Sharing the kinetic energy among the terms of the potential −2/r^(3/2) + 10r² + r⁴ in two dimensions

In the continuum in two dimensions, H = −∇² + V(r) (ħ = 1, mass ½), with V(r) = −2/r^(3/2) + 10r² + r⁴. Bound the lowest level E for |m| = 1, |m| = 2 and |m| = 4 by splitting H into three one-term problems. Errors, in brackets, are relative to the kinetic energy.

Bounds are rounded outwards (lower ones down, upper ones up), and the scaled levels ε are rounded down. Errors come from the printed numbers.

Give each term a share x of T = −∇². The lowest level of a sum is at least the sum of the lowest levels, which by scaling are 16ε/x³ for −2/r^(3/2), √10 √x ε for 10r² and x^(2/3) ε for r⁴. Each ε is the level for coefficients of unit size. It depends on λ, where the centrifugal term is (λ² − ¼)/r². For r², ε = 2 + 2λ. Validated node counts bound ε from below in the other cases. The best shares make ⟨T⟩ equal in the pieces' own ground states. Next, λ²/r² can have its own shares y, so that a piece's kinetic part is proportional to x(−d²/dr² − 1/(4r²)) + yλ²/r², and its own λ is λ√(y/x). The best y make the pieces agree on ⟨1/r²⟩ too. Moments are uncertified, as is a piece's slack, which is its energy in the true state minus its lowest level. Errors are measured from the middle of the true level's interval.

For |m| = 1, λ = 1, and the true level has 7.7920 < E < 7.7921, ⟨T⟩ ≈ 9.82 and ⟨1/r²⟩ ≈ 5.93. With ε = −0.0178006, 4 and 5.39422, equal shares give −7.690 + 7.303 + 2.593, or E ≥ 2.20 (57%), and ⟨T⟩ ≈ 69.2, 11.0 and 5.19. Shares 0.5418, 0.41 and 0.0482 give −1.791 + 8.099 + 0.714, or E ≥ 7.02 (7.9%), with ⟨T⟩ ≈ 9.92, 9.88 and 9.88, and ⟨1/r²⟩ ≈ 7.41, 4.94 and 4.55. With both kinds of share:
term | x | y | own λ | ε | level | ⟨1/r²⟩ | share of slack
−2/r^(3/2) | 0.21 | 0.7036 | 1.8304 | −0.000986239 | −1.704 | 6.12 | 70%
10r² | 0.69 | 0.267 | 0.62206 | 3.24411 | 8.522 | 6.12 | 17%
r⁴ | 0.1 | 0.0294 | 0.54222 | 3.92924 | 0.847 | 6.12 | 13%
This sums to E ≥ 7.66 (1.3%), so y removes 83% of the error. The radial function r exp(−½(r/b)²) has ⟨H⟩ ≈ 2/b² − 1.8128/b^(3/2) + 20b² + 6b⁴. At b = 0.467 that is 9.171 − 5.680 + 4.362 + 0.285, so E ≤ 8.14 (3.5%). The radial function r exp(−½(r/b)^1.5) has ⟨H⟩ ≈ 1.03864/b² − 1.2/b^(3/2) + 39.8784b² + 26.6713b⁴. At b = 0.327 that is 9.7134 − 6.4174 + 4.2642 + 0.3050, so E ≤ 7.866 (0.75%).

For |m| = 2, λ = 2, and the true level has 17.0097 < E < 17.0098, ⟨T⟩ ≈ 11.7 and ⟨1/r²⟩ ≈ 2.02. With ε = −0.000628446, 6 and 8.92808, equal shares give −0.27 + 10.95 + 4.29, or E ≥ 14.9 (18%), and ⟨T⟩ ≈ 2.44, 16.4 and 8.58. Shares 0.225, 0.647 and 0.128 give −0.883 + 15.262 + 2.268, or E ≥ 16.64 (3.2%), with ⟨T⟩ ≈ 11.8, 11.8 and 11.8, and ⟨1/r²⟩ ≈ 2.51, 1.97 and 1.85. With both kinds of share:
term | x | y | own λ | ε | level | ⟨1/r²⟩
−2/r^(3/2) | 0.043 | 0.28 | 5.1036 | −0.00000400297 | −0.8056 | 2.02
10r² | 0.767 | 0.61 | 1.7836 | 5.56719 | 15.4182 | 2.02
r⁴ | 0.19 | 0.11 | 1.5218 | 7.18557 | 2.3748 | 2.03
This sums to E ≥ 16.987 (0.19%), so y removes 94% of the error. The radial function r² exp(−½(r/b)^1.9) has ⟨H⟩ ≈ 2.662533/b² − 1.047045/b^(3/2) + 33.8278b² + 15.4598b⁴. At b = 0.477 that is 11.7020 − 3.1782 + 7.6968 + 0.8003, so E ≤ 17.021 (0.096%).

For |m| = 4, λ = 4, and the true level has 32.35255 < E < 32.35256, ⟨T⟩ ≈ 18.9 and ⟨1/r²⟩ ≈ 0.942. With ε = −0.0000155487, 10 and 17.0776, equal shares give −0.01 + 18.26 + 8.21, or E ≥ 26.4 (31%), and ⟨T⟩ ≈ 0.0605, 27.4 and 16.4. Shares 0.0793, 0.7017 and 0.219 give −0.499 + 26.490 + 6.205, or E ≥ 32.19 (0.86%), with ⟨T⟩ ≈ 18.9, 18.9 and 18.9, and ⟨1/r²⟩ ≈ 1.09, 0.944 and 0.908. With both kinds of share:
term | x | y | own λ | ε | level | ⟨1/r²⟩
−2/r^(3/2) | 0.011 | 0.0902 | 11.454 | −0.0000000389344 | −0.46803 | 0.944
10r² | 0.699 | 0.7048 | 4.0166 | 10.0331 | 26.52612 | 0.942
r⁴ | 0.29 | 0.205 | 3.3631 | 14.3461 | 6.28539 | 0.942
This sums to E ≥ 32.3434 (0.048%), so y removes 94% of the error. The radial function r⁴ exp(−½(r/b)²) has ⟨H⟩ ≈ 5/b² − 0.690424/b^(3/2) + 50b² + 30b⁴. At b = 0.515 that is 18.85192 − 1.86812 + 13.26125 + 2.11033, so E ≤ 32.3554 (0.015%).